A ground-state mean from energy bounds: a compass model in a field on a triangle

Each site has a spin ½ with Pauli matrices X, Y, Z, and a string is a product of these. Enclose ⟨O⟩ in any ground state, for
  (a) H = −Y₁Y₂ − Z₁Z₃ − X₂X₃ − X₁ − X₂ − X₃
    O = X₁ + X₂ + X₃
  (b) H = −3Z₁Z₂ − 3Y₁Y₃ − 3X₂X₃ − 2X₁ − 2X₂ − 2X₃ − Z₁ − Z₂ − Z₃
    O = Z₁ + Z₂ + Z₃
  (c) H = −4X₁X₂ − 4Y₁Y₃ − 4Z₂Z₃ − Z₁ − Z₂ − Z₃
    O = X₁X₂

Bounds are rounded outwards (lower ones down, upper ones up). Percentages come from the rounded numbers as printed.

(a) For an upper bound, take the state (unnormalized, with Z = 1 on ↑):
  3|↑↑↑⟩ + 2|↑↑↓⟩ + 4|↑↓↑⟩ + 3|↑↓↓⟩ + 3|↓↑↑⟩ + 4|↓↑↓⟩ + 2|↓↓↑⟩ + 3|↓↓↓⟩ on sites 1, 2 and 3, with ⟨X₁⟩ = ⟨X₂X₃⟩ = 17/19, ⟨X₂⟩ = ⟨X₃⟩ = 18/19, ⟨Y₁Y₂⟩ = ⟨Z₁Z₃⟩ = 6/19
This gives ⟨H⟩ = −6/19 − 6/19 − 17/19 − 17/19 − 18/19 − 18/19 = −82/19 ≤ −4.3157.

If K = H + λO has ⟨K⟩ ≥ L in every state, then in a ground state λ⟨O⟩ is at least L minus the trial energy.

For λ = 1/2, K = −Y₁Y₂ − Z₁Z₃ − X₂X₃ − (1/2)X₁ − (1/2)X₂ − (1/2)X₃. On any set of mutually anticommuting strings P, Σ⟨P⟩² ≤ 1, because the operator Σ⟨P⟩P has the mean Σ⟨P⟩² and squares to that same number. These inequalities can be added with weights. The weighted sets
  1 × {Y₁Y₂, X₂}
  1 × {Y₁Y₂, Z₁Z₃, X₁}
  2 × {Y₁Y₂, Z₁Z₃, X₂X₃}
  1 × {Z₁Z₃, X₃}
add up to 4⟨Y₁Y₂⟩² + 4⟨Z₁Z₃⟩² + 2⟨X₂X₃⟩² + ⟨X₁⟩² + ⟨X₂⟩² + ⟨X₃⟩² ≤ 5. By Cauchy–Schwarz, with each squared coupling divided by its coefficient in that sum,
  ⟨K⟩² ≤ 5·(1/4 + 1/4 + 1/2 + (1/4)/1 + (1/4)/1 + (1/4)/1) = 35/4,
so ⟨O⟩ ≥ (−√(35/4) + 82/19)/(1/2) ≥ 2.715.

For λ = −1/2, K = −Y₁Y₂ − Z₁Z₃ − X₂X₃ − (3/2)X₁ − (3/2)X₂ − (3/2)X₃. The weighted sets
  3 × {Y₁Y₂, X₂}
  3 × {Y₁Y₂, Z₁Z₃, X₁}
  2 × {Y₁Y₂, Z₁Z₃, X₂X₃}
  3 × {Z₁Z₃, X₃}
add up to 8⟨Y₁Y₂⟩² + 8⟨Z₁Z₃⟩² + 2⟨X₂X₃⟩² + 3⟨X₁⟩² + 3⟨X₂⟩² + 3⟨X₃⟩² ≤ 11. By Cauchy–Schwarz,
  ⟨K⟩² ≤ 11·(1/8 + 1/8 + 1/2 + (9/4)/3 + (9/4)/3 + (9/4)/3) = 33,
so ⟨O⟩ ≤ (√33 − 82/19)/(1/2) ≤ 2.858.

Hence 2.715 ≤ ⟨O⟩ ≤ 2.858, which is 2.4% of [−3, 3]. Numerically (uncertified) ⟨O⟩ ≈ 2.809.

(b) For an upper bound, take the state:
  6|↑↑↑⟩ + 5|↑↑↓⟩ + 3|↑↓↑⟩ + 3|↑↓↓⟩ + 3|↓↑↑⟩ + |↓↑↓⟩ + 3|↓↓↑⟩ + |↓↓↓⟩ on sites 1, 2 and 3, with ⟨X₁⟩ = 70/99, ⟨Z₁⟩ = 59/99, ⟨X₂⟩ = 86/99, ⟨Z₂⟩ = ⟨Z₁Z₂⟩ = 43/99, ⟨X₃⟩ = 10/11, ⟨Z₃⟩ = 3/11, ⟨Y₁Y₃⟩ = 10/33, ⟨X₂X₃⟩ = 26/33
This gives ⟨H⟩ = −3·(43/99) − 3·(10/33) − 3·(26/33) − 2·(70/99) − 2·(86/99) − 2·(10/11) − 59/99 − 43/99 − 3/11 = −358/33 ≤ −10.8484.

For λ = 1, K = −3Z₁Z₂ − 3Y₁Y₃ − 3X₂X₃ − 2X₁ − 2X₂ − 2X₃. The weighted sets
  2 × {Z₁Z₂, X₂}
  2 × {Z₁Z₂, Y₁Y₃, X₁}
  3 × {Z₁Z₂, Y₁Y₃, X₂X₃}
  2 × {Y₁Y₃, X₃}
add up to 7⟨Z₁Z₂⟩² + 7⟨Y₁Y₃⟩² + 3⟨X₂X₃⟩² + 2⟨X₁⟩² + 2⟨X₂⟩² + 2⟨X₃⟩² ≤ 9. By Cauchy–Schwarz,
  ⟨K⟩² ≤ 9·(9/7 + 9/7 + 9/3 + 4/2 + 4/2 + 4/2) = 729/7,
so ⟨O⟩ ≥ (−√(729/7) + 10.8484) ≥ 0.643.

For λ = −3/2, K = −3Z₁Z₂ − 3Y₁Y₃ − 3X₂X₃ − 2X₁ − 2X₂ − 2X₃ − (5/2)Z₁ − (5/2)Z₂ − (5/2)Z₃. The weighted sets
  3 × {X₂, Z₂}
  4 × {Z₁Z₂, Y₁Y₃, X₂X₃}
  3 × {Y₁Y₃, X₁, Z₁}
  3 × {Y₁Y₃, X₃, Z₃}
add up to 4⟨Z₁Z₂⟩² + 10⟨Y₁Y₃⟩² + 4⟨X₂X₃⟩² + 3⟨X₁⟩² + 3⟨X₂⟩² + 3⟨X₃⟩² + 3⟨Z₁⟩² + 3⟨Z₂⟩² + 3⟨Z₃⟩² ≤ 13. By Cauchy–Schwarz,
  ⟨K⟩² ≤ 13·(9/4 + 9/10 + 9/4 + 4/3 + 4/3 + 4/3 + (25/4)/3 + (25/4)/3 + (25/4)/3) = 4069/20,
so ⟨O⟩ ≤ (√(4069/20) − 10.8484)/(3/2) ≤ 2.277.

Hence 0.643 ≤ ⟨O⟩ ≤ 2.277, which is 27% of [−3, 3]. Numerically ⟨O⟩ ≈ 1.305.

(c) For an upper bound, take the state:
  7|↑↑↑⟩ − 2|↓↑↓⟩ + 2|↓↓↑⟩ on sites 1, 2 and 3, with ⟨Z₁⟩ = ⟨Z₂Z₃⟩ = 41/57, ⟨Z₂⟩ = ⟨Z₃⟩ = 49/57, ⟨X₁X₂⟩ = ⟨Y₁Y₃⟩ = 28/57
This gives ⟨H⟩ = −4·(28/57) − 4·(28/57) − 4·(41/57) − 41/57 − 49/57 − 49/57 = −527/57 ≤ −9.2456.

For λ = 1, K = −3X₁X₂ − 4Y₁Y₃ − 4Z₂Z₃ − Z₁ − Z₂ − Z₃. The weighted sets
  2 × {X₁X₂, Z₂}
  2 × {X₁X₂, Y₁Y₃, Z₁}
  9 × {X₁X₂, Y₁Y₃, Z₂Z₃}
  2 × {Y₁Y₃, Z₃}
add up to 13⟨X₁X₂⟩² + 13⟨Y₁Y₃⟩² + 9⟨Z₂Z₃⟩² + 2⟨Z₁⟩² + 2⟨Z₂⟩² + 2⟨Z₃⟩² ≤ 15. By Cauchy–Schwarz,
  ⟨K⟩² ≤ 15·(9/13 + 16/13 + 16/9 + 1/2 + 1/2 + 1/2) = 6085/78,
so ⟨O⟩ ≥ (−√(6085/78) + 9.2456) ≥ 0.413.

For λ = −1, K = −5X₁X₂ − 4Y₁Y₃ − 4Z₂Z₃ − Z₁ − Z₂ − Z₃. The weighted sets
  1 × {X₁X₂, Z₂}
  1 × {X₁X₂, Y₁Y₃, Z₁}
  5 × {X₁X₂, Y₁Y₃, Z₂Z₃}
  1 × {Y₁Y₃, Z₃}
add up to 7⟨X₁X₂⟩² + 7⟨Y₁Y₃⟩² + 5⟨Z₂Z₃⟩² + ⟨Z₁⟩² + ⟨Z₂⟩² + ⟨Z₃⟩² ≤ 8. By Cauchy–Schwarz,
  ⟨K⟩² ≤ 8·(25/7 + 16/7 + 16/5 + 1 + 1 + 1) = 3376/35,
so ⟨O⟩ ≤ (√(3376/35) − 9.2456) ≤ 0.576.

Hence 0.413 ≤ ⟨O⟩ ≤ 0.576, which is 8.2% of [−1, 1]. Numerically ⟨O⟩ ≈ 0.485.